Two electrons on a ring with a barrier

Two electrons (ħ = m = 1) move in the continuum on a ring of circumference 12, with −6 ≤ x ≤ 6, in the potential v(x) = 0.5χ[−0.5, 0.5], where χ is 1 on its interval and 0 elsewhere. They have the softened Coulomb repulsion w(r) = 2/√(r² + 1) along the chord r = (12/π)|sin(πΔx/12)|. E is the lowest singlet without flux. What does a flux Φ of half a quantum do?

Bounds, including those on w and one-electron levels, are rounded outwards (lower ones down, upper ones up). Tabulated gaps come from the printed numbers.

The lowest one-electron levels are:
Φ | orbital | free wavenumber | energy to first order in v | certified at least
0 | 1 | 0 | 0 + 0.042 | 0.021
0 | 2, 3 | ±(1/6)π | 0.137 + 0.042 ± 0.040 | 0.138, 0.208
0 | 4, 5 | ±(1/3)π | 0.548 + 0.042 ± 0.034 | 0.554, 0.628
½ | 1, 2 | ±(1/12)π | 0.034 + 0.042 ± 0.041 | 0.034, 0.088
Dropping w gives E ≥ 2 × 0.021 = 0.042, and w ≥ w(12/π) ≥ 0.506 raises that to 0.548.

A preliminary trial state gives E ≤ 0.71. Bazley's inequality w ≥ P[P(w + c)⁻¹P]⁻¹P − c holds for any projection P and shift c > 0. If P keeps the orbital products with energy under the cutoff 0.71 + c, all others stay at or above 0.71, and a finite matrix gives the bound. For the orbitals (1,1) alone, ⟨w⟩ ≈ 0.959 would become 1/0.6453 − 0.7 ≈ 0.850 at c = 0.7. The cutoff 1.41 keeps 18 singlets and gives 0.707. The best trial state's main configurations in the first eight orbitals have these uncertified weights.
orbitals | energy | in that matrix's lowest state | in the best trial state
(1,1) | 2 × 0.021 = 0.042 | 0.6264 | 0.6265
(2,2) | 2 × 0.138 = 0.276 | 0.2299 | 0.2299
(1,3) | 0.021 + 0.208 = 0.229 | 0.0929 | 0.0929
(3,3) | 2 × 0.208 = 0.416 | 0.0488 | 0.0487
(1,5) | 0.021 + 0.628 = 0.649 | 0.0007 | 0.0007
(3,5) | 0.208 + 0.628 = 0.836 | 0.0005 | 0.0005
(4,4) | 2 × 0.554 = 1.108 | 0.0003 | 0.0003
all others | – | 0.0005 | 0.0005

Rayleigh–Ritz gives upper bounds, and gaps are relative to w's effect, 0.666.
c | cutoff | states | lower | upper | gap | time
0.7 | 1.41 | 18 | 0.707577 | 0.707590 | 0.0020% | 40 ms
3 | 3.71 | 48 | 0.7075816 | 0.7075843 | 0.00041% | 40 ms
10 | 10.71 | 127 | 0.7075817 | 0.7075842 | 0.00038% | 60 ms
So 0.7075817 ≤ E ≤ 0.7075842. Even without w, the enclosures of the orbital energies would leave a gap of 1.6×10⁻⁶. The trial state has ⟨w⟩ ≈ 0.574 and largest natural occupations 1.398, 0.460, 0.141, 0.001.

The same method encloses the other states.
state | bound without w | main orbitals and weight | lower | upper | minus E
lowest triplet at Φ = 0 | 0.159 | (1,2), 95% | 0.7438710 | 0.7438725 | [0.0362868, 0.0362908]
lowest singlet at Φ = ½ | 0.068 | (1,1), 43% | 0.7415169 | 0.7415183 | [0.0339327, 0.0339366]
lowest triplet at Φ = ½ | 0.122 | (1,2), 96% | 0.7103235 | 0.7103261 | [0.0027393, 0.0027444]
The flux raises the ground state by between 0.0027393 and 0.0027444. The ground state is a singlet at Φ = 0 and a triplet at Φ = ½.

Other repulsions give:
w | ground state at Φ = 0 | at Φ = ½ | shift
0.2/√(r² + 1) | singlet [0.13210, 0.13211] | singlet [0.16579, 0.16580] | [0.03368, 0.03370]
0.5/√(r² + 1) | singlet [0.24701, 0.24702] | triplet [0.27519, 0.27520] | [0.02817, 0.02819]
1/√(r² + 1) | singlet [0.41153, 0.41154] | triplet [0.42294, 0.42295] | [0.01140, 0.01142]
3/√(r² + 1) | singlet [0.99024, 0.99025] | triplet [0.99111, 0.99113] | [0.00086, 0.00089]